The spinless Salpeter equation for two quarks of mass 0.25 GeV in a Coulomb, logarithmic and linear potential

In the continuum in three dimensions (ħ = c = 1, r in GeV⁻¹), H = 2√(p² + 0.0625) + V(r), with V = −0.25/r + 0.2 ln r + 0.1r. Bound the lowest level E for ℓ = 0, 1 and 3. Gaps are relative to the kinetic energy, without the rest mass.

Bounds are rounded outwards (lower ones down, upper ones up). Gaps and other percentages come from the printed numbers.

Two local substitutes for the root give lower bounds. One is Herbst's inequality, which in the sector ℓ is |p| ≥ C/r with C = 2Γ(ℓ/2 + 1)²/Γ(ℓ/2 + ½)². It's applied after √(p² + 0.0625) ≥ s|p| + 0.25√(1 − s²) for any s in [0, 1]. The other uses that the square root is operator monotone: for any φ(r), 0.0625 + p² ≥ M = 0.0625 + φ′ + (2ℓ + 2)φ/r − φ², so H ≥ V + 2√M if M ≥ 0. From above, the root lies below each tangent (0.0625 + p² + μ²)/(2μ), which gives a Schrödinger operator, and Ritz's method can take it exactly in momentum space. All bounds are proved in interval arithmetic. Brackets show the gap to the best bound on the other side.

For ℓ = 0, where the kinetic energy is about 0.435 (uncertified):
- With C = 2/π and s = 0.8, V + 1.6C/r ≥ 0.7227, with its minimum at r ≈ 1.9, and the mass adds about 0.3000, so E ≥ 1.022 (79%).
- φ = 0.5/r gives M = 0.25/r² + 0.0625 and E ≥ 0.897 (108%), tightest at r ≈ 1.5.
- φ = 0.15/r + 0.177r e^(−0.2r) gives M = 0.1275/r² + 0.0625 + 0.4779e^(−0.2r) − 0.0354r e^(−0.2r) − 0.031329r²e^(−0.4r) and E ≥ 1.306 (14%), tightest at r ≈ 0.93 and 4.5.
- φ = 0.07/r + 0.08r e^(−0.2r) + 0.243r/(1 + r) gives M = 0.0651/r² + 0.0625 + 0.2288e^(−0.2r) − 0.016r e^(−0.2r) + 0.69498/(1 + r) − 0.0064r²e^(−0.4r) − 0.03888r²e^(−0.2r)/(1 + r) − 0.243r/(1 + r)² − 0.059049r²/(1 + r)² and E ≥ 1.325 (9.1%), tightest at r ≈ 3.7.
- The best φ solves a Klein–Gordon problem: a validated node count shows 0.0625 + p² ≥ max(1.34 − V, 0)²/4, so E ≥ 1.340 (5.7%).
- The nonrelativistic tangent μ = 0.25 adds 0.5 to the level of p²/0.25 + V, at most 1.0284, so E ≤ 1.529 (43%).
- The tangent μ = 0.46 adds about 0.5959 to the level of p²/0.46 + V, at most 0.8188, so E ≤ 1.415 (17%).
- The radial function e^(−0.45r) has ⟨V⟩ ≈ 0.4265 and ⟨p²⟩ = 0.2025, so Jensen's inequality would put its kinetic term below 1.0296. Its momentum density, ∝ p²/(p² + 0.2025)⁴, gives about 0.9421, so E ≤ 1.369 (6.7%).
- Polynomials of 4, 6 and 8 terms times e^(−r) give E ≤ 1.36688, 1.36483 and 1.36476 (1.2 s).
So 1.340 ≤ E ≤ 1.36476, a gap of 5.7%. The last Ritz step gained 0.28% of that.

For ℓ = 1, where the kinetic energy is about 0.528 (uncertified):
- With C = π/2 and s = 0.85, V + 1.7C/r ≥ 1.2823, with its minimum at r ≈ 4.0, and the mass adds about 0.2634, so E ≥ 1.545 (45%).
- φ = 1.5/r gives M = 2.25/r² + 0.0625 and E ≥ 1.515 (51%), tightest at r ≈ 3.9.
- φ = 0.35/r + 0.1097r e^(−0.1r) gives M = 0.9275/r² + 0.0625 + 0.47171e^(−0.1r) − 0.01097r e^(−0.1r) − 0.01203409r²e^(−0.2r) and E ≥ 1.746 (7.2%), tightest at r ≈ 3.6.
- φ = 0.18/r + 0.145r e^(−0.1r) − 0.143r/√(100 + r²) gives M = 0.5076/r² + 0.0625 + 0.6728e^(−0.1r) − 0.0145r e^(−0.1r) − 0.021025r²e^(−0.2r) − 0.66352/√(100 + r²) + 0.04147r²e^(−0.1r)/√(100 + r²) − 0.020449r²/(100 + r²) + 0.143r²/(100 + r²)^(3/2) and E ≥ 1.767 (3.2%), tightest at r ≈ 2.6 and 6.3.
- The best φ gives E ≥ 1.772 (2.2%).
- The nonrelativistic tangent μ = 0.25 adds 0.5 to the level of p²/0.25 + V, at most 1.4942, so E ≤ 1.995 (42%).
- The tangent μ = 0.51 adds about 0.6325 to the level of p²/0.51 + V, at most 1.1888, so E ≤ 1.822 (9.5%).
- The radial function r e^(−0.49r) has ⟨V⟩ ≈ 0.7542 and ⟨p²⟩ = 0.2401, so Jensen's inequality would put its kinetic term below 1.1002. Its momentum density, ∝ p⁴/(p² + 0.2401)⁶, gives about 1.0364, so E ≤ 1.791 (3.6%).
- Polynomials of 4, 6 and 8 terms times r e^(−0.8r) give E ≤ 1.78382, 1.78379 and 1.78379 (1.5 s).
So 1.772 ≤ E ≤ 1.78379, a gap of 2.2%. The last Ritz step gained under 0.1% of that.

For ℓ = 3, where the kinetic energy is about 0.718 (uncertified):
- With C = 9π/8 and s = 0.91, V + 1.82C/r ≥ 1.9722, with its minimum at r ≈ 6.9, and the mass adds about 0.2073, so E ≥ 2.179 (23%).
- φ = 3/r gives M = 12/r² + 0.0625 and E ≥ 2.161 (26%), tightest at r ≈ 6.8.
- φ = 0.06/r + 0.143r e^(−0.1r) gives M = 0.4164/r² + 0.0625 + 1.26984e^(−0.1r) − 0.0143r e^(−0.1r) − 0.020449r²e^(−0.2r) and E ≥ 2.322 (3.4%), tightest at r ≈ 8.0.
- φ = 0.5/r + 0.183r e^(−0.1r) − 0.113r e^(−0.2r) gives M = 3.25/r² + 0.0625 + 1.464e^(−0.1r) − 0.0183r e^(−0.1r) − 0.904e^(−0.2r) + 0.0226r e^(−0.2r) − 0.033489r²e^(−0.2r) + 0.041358r²e^(−0.3r) − 0.012769r²e^(−0.4r) and E ≥ 2.3381 (1.2%), tightest at r ≈ 5.2 and 9.5.
- The best φ gives E ≥ 2.3414 (0.72%).
- The nonrelativistic tangent μ = 0.25 adds 0.5 to the level of p²/0.25 + V, at most 2.17883, so E ≤ 2.6789 (47%).
- The tangent μ = 0.61 adds about 0.71246 to the level of p²/0.61 + V, at most 1.66381, so E ≤ 2.3763 (4.9%).
- The radial function r³ e^(−0.59r) has ⟨V⟩ ≈ 1.12086 and ⟨p²⟩ = 0.3481, so Jensen's inequality would put its kinetic term below 1.28157. Its momentum density, ∝ p⁸/(p² + 0.3481)¹⁰, gives about 1.23265, so E ≤ 2.3536 (1.7%).
- Polynomials of 4, 6 and 8 terms times r³ e^(−0.8r) give E ≤ 2.346555, 2.346547 and 2.346547 (1.3 s).
So 2.3414 ≤ E ≤ 2.346547, a gap of 0.72%. The last Ritz step gained under 0.1% of that.

The step from ℓ = 0 to ℓ = 1 is therefore between 0.407 and 0.444 GeV.